Density-matrix conditions for a C₁₂H₁₂ cation with one pentagon in the Hubbard model

The neutral parent is C₁₂H₁₂, with the SMILES [CH2]C=C1C=CC(C=C)=C1C([CH2])=C. Its 12 carbons, numbered in that order, have one π orbital each, and the 12 bonds are 1–2–…–8, 9–10–11, 3–9, 6–9 and 10–12. The Hamiltonian is H = −t Σ hᵢⱼ + U Σ nᵢ↑nᵢ↓, where hᵢⱼ = Σσ (c†ᵢσ cⱼσ + h.c.) hops along a bond. Here t = 1 and U = 6, so energies are in units of t.

We bound E₀, the lowest energy of this finite lattice model with 11 π electrons and any spin, by minimizing ⟨H⟩ under conditions that every two-electron density matrix obeys. The dual solutions are verified in interval arithmetic.

Bounds are rounded outwards (lower ones down, upper ones up). Gaps, gains and their percentages come from the printed numbers.

The Hückel levels are −2.384, −1.578, −1.532, −1, −0.452, −0.347, 0, 0.722, 1, 1.463, 1.879 and 2.228, so 11 free electrons leave an open shell, with one in the orbital at −0.347. The best determinant found gives E₀ ≤ −4.805 and a Lanczos vector of spin 3/2 over 731,808 determinants gives E₀ ≤ −6.344, a correlation energy of 1.539.

Averaged over spin rotations and the four permutations of the atoms that preserve H, the one- and two-electron density matrices have 2085 distinct entries, which fix ⟨H⟩ and are tied by ⟨Σnᵢ⟩ = 11 and ⟨c†c(Σnᵢ − 11)⟩ = 0. Condition D asks for ⟨A†A⟩ ≥ 0 for every combination A of products cc, which gives blocks of 78 singlet and 66 triplet pairs. Alone, it lets all 55 electron pairs take the ground state of two electrons with the one-body terms divided by 10. That energy is at least −0.4253 for a singlet and −0.3962 for a triplet, so E₀ ≥ 55×(−0.4253) = −23.3915. This puts 9.37 electrons in one orbital.

Q does the same for c†c†, and G for c†c less a constant, with 144 charge and 144 spin operators. T1 and T2 ask for ⟨A†A + AA†⟩ ≥ 0 with A made of ccc or of c†cc, in which three-electron terms cancel. Here their terms lie on at most two atoms or on one of the 16 connected triples. Symmetry splits the blocks further.

conditions | largest block | seconds | E₀ ≥ | gap/correlation energy
DQ | 39 | 6.1 | −10.617 | 278%
DG | 66 | 17 | −7.756 | 92%
DQG | 66 | 19 | −7.522 | 77%
DQG + T1 | 75 | 23 | −7.142 | 52%
DQG + T2 terms within a bond | 66 | 20 | −7.484 | 74%
DQG + T2 terms on any two atoms | 184 | 31 | −7.080 | 48%
DQG + T1 + T2 | 232 | 45 | −6.841 | 32%

The optima found violate the missing conditions by these lowest eigenvalues, for A with a unit vector of coefficients over distinct products of spin orbitals.

optimum | Q (singlet, triplet) | G (charge, spin) | T1 (spin ½, 3/2) | T2 (spin ½, 3/2)
D | −4.0, −4.0 | −10, −42 | −3.7, −3.0 | −23, −23
DQ | imposed | −0.72, −0.72 | −0.12, −0.070 | −0.76, −0.78
DG | −0.084, −0.015 | imposed | −0.097, −0.033 | −0.12, −0.049
DQG | imposed | imposed | −0.066, −0.021 | −0.074, −0.043
DQG + T1 | imposed | imposed | imposed | −0.036, −0.044

A most violated T2 operator at the DQG optimum has 1%, 69% and 30% of its weight on one, two and three atoms. Of the 0.681 that T1 and T2 gain together, T1 alone brings 56% and T2 within bonds 6%. Taking one block out of DQG lowers its unrounded bound by 0.734 for D's singlets, 0.454 for G's spin block, 0.233 for Q's singlets, 0.117 for G's charge block and 0.017 for D's triplets, and by under 0.001 for Q's triplets. Some of the uncertified optimal moments compare with the symmetry-averaged trial state's as follows.

moment | DQ | DQG | all five | trial state
⟨n₁⟩ | 0.926 | 0.948 | 0.953 | 0.966
⟨n₂⟩ | 0.915 | 0.921 | 0.930 | 0.940
⟨n₃⟩ | 0.908 | 0.891 | 0.874 | 0.853
⟨n₄⟩ | 0.923 | 0.913 | 0.904 | 0.897
⟨n₉⟩ | 0.913 | 0.889 | 0.859 | 0.825
⟨n₁↑n₁↓⟩ | 0.014 | 0.024 | 0.031 | 0.033
⟨n₂↑n₂↓⟩ | 0.019 | 0.039 | 0.051 | 0.053
⟨n₃↑n₃↓⟩ | 0.014 | 0.039 | 0.052 | 0.053
⟨n₄↑n₄↓⟩ | 0.016 | 0.030 | 0.040 | 0.047
⟨n₉↑n₉↓⟩ | 0.013 | 0.034 | 0.047 | 0.049
⟨h₁₂⟩ | 1.365 | 0.969 | 0.976 | 0.990
⟨h₂₃⟩ | 0.854 | 0.799 | 0.788 | 0.727
⟨h₃₄⟩ | 0.811 | 0.765 | 0.780 | 0.753
⟨h₃₉⟩ | 0.813 | 0.725 | 0.773 | 0.707
⟨h₄₅⟩ | 1.150 | 0.858 | 0.861 | 0.919
⟨S₁·S₂⟩ | −1.307 | −0.500 | −0.484 | −0.512
⟨S₂·S₃⟩ | −0.550 | −0.266 | −0.236 | −0.209
⟨S₃·S₄⟩ | −0.497 | −0.242 | −0.228 | −0.173
⟨S₃·S₉⟩ | −0.496 | −0.170 | −0.177 | −0.091
natural occupation 5 | 1.235 | 1.047 | 0.980 | 1.000
natural occupation 6 | 0.861 | 0.924 | 0.935 | 0.977
natural occupation 7 | 0.762 | 0.870 | 0.860 | 0.965

As U varies, the first three rungs give these lower bounds.

U | best determinant | trial spin | E₀ ≤ | DQ | DG | DQG | last gap/correlation energy
−4 | −26.422 | 1/2 | −27.860 | −220.923 | −29.204 | −29.131 | 88%
1 | −11.676 | 1/2 | −11.890 | −12.616 | −11.992 | −11.962 | 34%
2 | −9.454 | 3/2 | −10.067 | −11.851 | −10.471 | −10.393 | 53%
4 | −6.323 | 3/2 | −7.735 | −11.059 | −8.687 | −8.531 | 56%
8 | −3.983 | 3/2 | −5.481 | −10.332 | −7.245 | −6.932 | 97%
16 | −2.861 | 3/2 | −3.994 | −9.789 | −6.505 | −5.988 | 176%